The scattering parameter of the potential r e^(−r) in the p wave, bounded by its Born series

In the continuum in three dimensions, H = −∇² + g v(r) (ħ = 1, mass ½), with v(r) = r e^(−r). At zero energy and ℓ = 1 the radial function R approaches r − a/r². How tightly do N Born terms confine a at g = −2.4 and g = 80, and what changes with ℓ = 2?

Bounds are rounded outwards (lower ones down, upper ones up), as is the limit on the eigenvalues x, but coefficients in formulas go to the nearest. Percentages, except shares of μ, come from the printed numbers.

In the Born series a = m₀g − m₁g² + m₂g³ − …, each order inserts v and the zero-energy Green function min(r, s)/(3 max(r, s)²) once more. Piecewise Taylor polynomials enclose these nested integrals in 0.4 s:

m₀ = ∫ r⁴ v dr/3 = 40
m₁ ≈ 7.708333, m₂ ≈ 2.177581, m₃ ≈ 0.6721266, m₄ ≈ 0.2130285, m₅ ≈ 0.06811413, m₆ ≈ 0.02184543

These are moments of a positive measure μ on the eigenvalues x of the Birman–Schwinger kernel K = √v (−∇²)⁻¹ √v, and a = ∫ g dμ/(1 + gx). Here Tr K = 2/3 ≈ 0.66667 and Tr K² ≈ 0.12281, which exceeds each x², so 0 < x < 1/2.8. For g > −2.8, Jensen's inequality for dμ shows that 40.0000g/(1 + 0.192708g) is below a for repulsion and above it for attraction. For x dμ it gives a ≤ 40.0000g − 7.70833g²/(1 + 0.282497g). For (1 − 2.8x)dμ, whose mean is (m₁ − 2.8m₂)/(m₀ − 2.8m₁) ≈ 0.0874809, it gives a ≥ 24.3912g/(1 + 0.0874809g) + 15.6088g/(1 + 5g/14). With m₀m₂ − m₁² ≈ 27.685, m₀m₃ − m₁m₂ ≈ 10.100 and m₁m₃ − m₂² ≈ 0.43912, the two-point Gauss rule sharpens the first formula to (40.0000g + 6.88384g²)/(1 + 0.364804g + 0.0158613g²). Decimals are shown rounded, while these formulas, the Born sums and the bounds use unrounded ones. The tables use such rules for N moments, fixing nodes at the ends of the range as needed (Radau, Lobatto), and gaps are relative to a as found by direct integration.

At g = −2.4 the sector has no bound state, since 2.4 < 2.8:
N | Born sum | lower | upper | gap
1 | −96.00 | −672 | −96 | 216%
2 | −140.4 | −407 | −178 | 86%
3 | −170.5 | −337 | −233 | 39%
4 | −192.8 | −308 | −261.0 | 18%
5 | −209.8 | −282 | −265.84 | 6.1%
6 | −222.8 | −269.4 | −266.466 | 1.1%
7 | −232.8 | −266.74 | −266.5084 | 0.087%
Direct integration (uncertified) gives −266.5113, so the four-term sum misses by 28% and the Gauss rule by 2.1%.

At g = 80 the series diverges, its radius being below m₀/m₁ ≈ 5.189:
N | Born sum | lower | upper | gap
1 | 3200 | 108 | 3200 | 626%
2 | −46130 | 194 | 1532 | 271%
3 | 1069000 | 286 | 1110 | 167%
4 | −2.646×10⁷ | 358 | 897 | 109%
5 | 6.716×10⁸ | 377 | 640 | 53%
6 | −1.718×10¹⁰ | 451 | 619 | 34%
7 | 4.409×10¹¹ | 455 | 524 | 14%
Direct integration (uncertified) gives 494, so the upper bound has 75% of the slack at N = 4.

With ℓ = 2, R approaches r² − a/r³:
m₀ = ∫ r⁶ v dr/5 = 1008
m₁ ≈ 44.10000, m₂ ≈ 4.318693, m₃ ≈ 0.5301059
Now Tr K = 2/5 = 0.4 and Tr K² ≈ 0.028472, so 0 < x < 1/5.9. For g > −5.9, 876.584g/(1 + 0.0248990g) + 131.416g/(1 + 10g/59) ≤ a ≤ 1008.00g − 44.1000g²/(1 + 0.0979295g). At g = −2.4 that is −2770 ≤ a ≤ −2751.2, around the integrated −2758.97, a gap of 0.68% instead of 39%. The Gauss rule (1008.00g + 99.8291g²)/(1 + 0.142787g + 0.00196250g²) gives a ≤ −2758.21. Numerically, the largest x is 1/7.017 instead of 1/3.113, and its share of μ 16% instead of 50%.